Ground state of a quantum graph with one independent loop and four Dirichlet ends

The wires are AB, BC, CD, CE, DE, EF, FG, GH, GI, HJ, BO, DO, FO, HO of length 1. On each, the Hamiltonian is −d²/dx². At an end marked O, ψ = 0. At the vertices A to J, ψ is continuous and its outgoing slopes add up to zero. Bound the lowest level λ₁.

Bounds are rounded outwards (lower ones down, upper ones up), and the tabulated energies are rounded up. Gaps come from the printed bounds.

The total length is 14, and cutting AB, GI or HJ would isolate a part from O, so rearrangement onto an interval with one free end gives λ₁ ≥ π²/784 ≥ 0.0125.

The torsion function w solves −w″ = 1. Its vertex values, named after the vertices, obey Σ(own − neighbour's)/ℓ = Σℓ/2, summed over a vertex's wires, of lengths ℓ:

2A − 2B = 1
−2A + 6B − 2C = 3
−2B + 6C − 2D − 2E = 3
−2C + 6D − 2E = 3
−2C − 2D + 6E − 2F = 3
−2E + 6F − 2G = 3
−2F + 6G − 2H − 2I = 3
−2G + 6H − 2J = 3
−2G + 2I = 1
−2H + 2J = 1

So (A, B, C, D, E, F, G, H, I, J) = (865, 736, 956, 772, 973, 804, 1052, 784, 1181, 913)/258.

wire | ℓ | w, with x from the first end | maximum | ∫w | ∫w²
AB | 1 | 865/258 − x²/2 | 3.353 at A | 137/43 | 10.17
BC | 1 | 368/129 + 349x/258 − x²/2 | 3.705 at C | 3.3624 | 11.37
CD | 1 | 478/129 − 55x/258 − x²/2 | 3.705 at C | 3.4322 | 11.82
CE | 1 | 478/129 + 73x/129 − x²/2 | 3.866 at x = 73/129 | 3.8217 | 14.61
DE | 1 | 386/129 + 55x/43 − x²/2 | 3.771 at E | 149/43 | 12.06
EF | 1 | 973/258 − 20x/129 − x²/2 | 3.771 at E | 3.5271 | 12.48
FG | 1 | 134/43 + 377x/258 − x²/2 | 4.078 at G | 3.6802 | 13.62
GH | 1 | 526/129 − 139x/258 − x²/2 | 4.078 at G | 3.6415 | 13.35
GI | 1 | 526/129 + x − x²/2 | 4.578 at I | 4.4109 | 19.48
HJ | 1 | 392/129 + x − x²/2 | 3.539 at J | 145/43 | 11.39
BO | 1 | 368/129 − 607x/258 − x²/2 | 2.853 at B | 1.5097 | 2.96
DO | 1 | 386/129 − 643x/258 − x²/2 | 2.992 at D | 1.5795 | 3.24
FO | 1 | 134/43 − 225x/86 − x²/2 | 134/43 at F | 1.6415 | 3.51
HO | 1 | 392/129 − 655x/258 − x²/2 | 3.039 at H | 1.6027 | 3.34

For a positive function, the least value of −w″/w is a lower bound (Barta), so λ₁ ≥ 1/max w ≥ 0.2184. As a trial state, w gives λ₁ ≤ ∫w/∫w² ≈ 42.233/143.40, at most 0.2946.

A bound on λ₂ comes from the trace of the Green function. Between vertices it is the inverse R of the conductance matrix, and 129R has the lower triangle

A: 217
B: 88 88
C: 47 47 94
D: 25 25 50 76
E: 28 28 56 49 91
F: 12 12 24 21 39 72
G: 8 8 16 14 26 48 118
H: 4 4 8 7 13 24 59 94
I: 8 8 16 14 26 48 118 59 247
J: 4 4 8 7 13 24 59 94 59 223

Setting ψ = 0 at all vertices lowers no level, and reduces Σ1/λₙ by T = Σℓ(Rᵤᵤ + Rᵤᵥ + Rᵥᵥ)/3 = (393 + 229 + 220 + 241 + 216 + 202 + 238 + 271 + 483 + 411 + 88 + 76 + 72 + 94)/387 = 1078/129. It leaves the lowest levels π² and π². So 1/λ₁ ≤ T + 1/π², or λ₁ ≥ 0.1182, and 1/λ₂ ≤ T + 2/π² − 1/0.2946, or λ₂ ≥ 0.193. That fails to clear 0.2946.

Grounding one more vertex (ψ = 0 there) gives a lowest level of at most λ₂. The new torsion function peaks at 4.454 for A, 95/22 for B, 3.947 for C, 153/38 for D, 7/2 for E, 17/6 for F, 3.177 for G, 3.529 for H, 3.481 for I and 3.697 for J. With F grounded it has A = 17/6, B = 7/3, C = 8/3, D = 25/12, E = 25/12, G = 2, H = 2, I = 5/2, J = 5/2 and peaks at A, so Barta gives λ₂ ≥ 0.352.

The energy of w is 42.233/143.40 ≈ 0.29451, and its variance is 14/143.40 − 0.29451² ≈ 0.01089. Temple's bound is 0.29451 − 0.01089/(0.352 − 0.29451), so λ₁ ≥ 0.1050, no better than Barta's 0.2184. Each further step solves −v″ = w and replaces w by v. The table gives its energy and variance, and Temple's bound both with λ₂ ≥ 0.352 and with λ₂ ≥ 0.454, which an exact count of levels proves.

step | upper | variance | lower, with 0.352 | with 0.454 | smaller gap/upper | time so far
1 | 0.29452 | 0.01089 | 0.1050 | 0.2262 | 23% | <1 ms
2 | 0.291963 | 0.000149 | 0.28948 | 0.29104 | 0.32% | 2 ms
3 | 0.291572 | 4.2×10⁻⁵ | 0.29087 | 0.29131 | 0.090% | 4 ms
4 | 0.291427 | 1.63×10⁻⁵ | 0.29115 | 0.29132 | 0.037% | 6 ms